Width of the second band of the optical superlattice 5 cos 6x + 4 cos 8x

An atom on the infinite line has H = −d²/dx² + V with V = 5 cos 6x + 4 cos 8x, of period π, in recoil units. Bound the width of band 2, counting the lowest as 1.

Bounds are rounded outwards (lower ones down, upper ones up). Percentages, and bounds on the width for this V, come from the printed numbers.

V is even, so by Floquet theory gap n lies between the levels aₙ and bₙ that grow out of cos nx and sin nx. Band 2 runs from max(a₁, b₁) to min(a₂, b₂), and bounding all four as below shows that these are b₁ and b₂. Subdividing the period proves V ≥ v = −8.11, against −9 from the amplitudes alone.

b₁ is the lowest level among sin x, sin 3x, sin 5x, …, where
V sin x = −2.5 sin 5x + 0.5 sin 7x + 2 sin 9x
V sin 3x = −2.5 sin 3x − 2 sin 5x + 2.5 sin 9x + 2 sin 11x
V sin 5x = −2.5 sin x − 2 sin 3x + 2.5 sin 11x + 2 sin 13x
Twice the mean of f(H − E)g, for f and g up to sin 5x, is the matrix

  [1 − E, 0, −2.5]
  [0, 6.5 − E, −2]
  [−2.5, −2, 25 − E]

At E = 0.74 its pivots in Gaussian elimination (exact in sign) are 0.260, 5.76 and −0.473. As one is negative, min–max gives b₁ < 0.74. On the omitted waves H − E ≥ q² + v − E, where q ≥ 7 is the wave number. So the Schur complement is at least the matrix minus Σ uuᵀ/(q² + v − E), with u each wave's column of couplings. For the lower bound take E = 0.66:

omitted | u | denominator
sin 7x | (0.5, 0, 0) | 49 − 8.11 − 0.66 = 40.23
sin 9x | (2, 2.5, 0) | 81 − 8.11 − 0.66 = 72.23
sin 11x | (0, 2, 2.5) | 121 − 8.11 − 0.66 = 112.23
sin 13x | (0, 0, 2) | 169 − 8.11 − 0.66 = 160.23

The entries that change are
(1, 1): 0.34 − 0.25/40.23 − 4/72.23 ≈ 0.2784
(1, 2): 0 − 5/72.23 ≈ −0.0692
(2, 2): 5.84 − 6.25/72.23 − 4/112.23 ≈ 5.7178
(2, 3): −2 − 5/112.23 ≈ −2.0446
(3, 3): 24.34 − 6.25/112.23 − 4/160.23 ≈ 24.2593

The pivots become 0.278, 5.70 and 0.563. As none is negative, b₁ ≥ 0.66.

b₂ is the lowest level among sin 2x, sin 4x, sin 6x, …, where
V sin 2x = −2.5 sin 4x − 2 sin 6x + 2.5 sin 8x + 2 sin 10x
V sin 4x = −2.5 sin 2x − 2 sin 4x + 2.5 sin 10x + 2 sin 12x
V sin 6x = −2 sin 2x + 2.5 sin 12x + 2 sin 14x
Up to sin 6x the matrix is

  [4 − E, −2.5, −2]
  [−2.5, 14 − E, 0]
  [−2, 0, 36 − E]

At E = 3.3 its pivots are 0.700, 1.77 and −1.82. As one is negative, b₂ < 3.3. For the lower bound take E = 3.1:

omitted | u | denominator
sin 8x | (2.5, 0, 0) | 64 − 8.11 − 3.1 = 52.79
sin 10x | (2, 2.5, 0) | 100 − 8.11 − 3.1 = 88.79
sin 12x | (0, 2, 2.5) | 144 − 8.11 − 3.1 = 132.79
sin 14x | (0, 0, 2) | 196 − 8.11 − 3.1 = 184.79

The entries that change are
(1, 1): 0.9 − 6.25/52.79 − 4/88.79 ≈ 0.73656
(1, 2): −2.5 − 5/88.79 ≈ −2.55631
(2, 2): 10.9 − 6.25/88.79 − 4/132.79 ≈ 10.79949
(2, 3): 0 − 5/132.79 ≈ −0.03765
(3, 3): 32.9 − 6.25/132.79 − 4/184.79 ≈ 32.83129

The pivots become 0.737, 1.93 and 2.13. As none is negative, b₂ ≥ 3.1.

So 2.36 ≤ b₂ − b₁ ≤ 2.64. With other numbers of waves in each sector:

waves | b₁ | b₂ | uncertainty/width | time
1 | [0.55, 1.01] | [2.5, 4.1] | 84% | 2 ms
2 | [0.53, 1.01] | [3.07, 3.41] | 33% | 3 ms
3 | [0.666, 0.735] | [3.10, 3.30] | 11% | 3 ms
4 | [0.667, 0.730] | [3.122, 3.197] | 5.6% | 3 ms
5 | [0.6738, 0.6753] | [3.1288, 3.1317] | 0.18% | 3 ms
6 | [0.67388, 0.67416] | [3.12897, 3.12908] | 0.016% | 2 ms
7 | [0.673898, 0.673947] | [3.128976, 3.129075] | 0.0060% | 2 ms
8 | [0.673900, 0.673914] | [3.128978, 3.128992] | 0.0011% | 3 ms
9 | [0.67390051, 0.67390075] | [3.12897927, 3.12897950] | 1.9×10⁻⁵% | 3 ms

The width therefore lies in [2.45507852, 2.45507899], about 82% of the free value 4 − 1.

A band's Wannier function is centred on x = 0 if its two edges have the same parity, and on π/2 otherwise (Kohn, Zak). Certified with up to 24 waves, and rounded outwards:

band | bottom | top | centre
1 | a₀ ≥ −0.50 | a₁ ≤ 0.28 | 0
2 | b₁ ≥ 0.67 | b₂ ≤ 3.13 | 0
3 | a₂ ≥ 3.34 | b₃ ≤ 6.18 | π/2
4 | a₃ ≥ 11.11 | b₄ ≤ 14.51 | π/2

Changing one amplitude:

amplitude of cos 8x | width of band 2
−4 | [2.47, 2.48]
0 | [2.78, 2.79]
2 | [2.62, 2.63]
4 | [2.45, 2.46]
8 | [2.08, 2.09]
12 | [1.68, 1.69]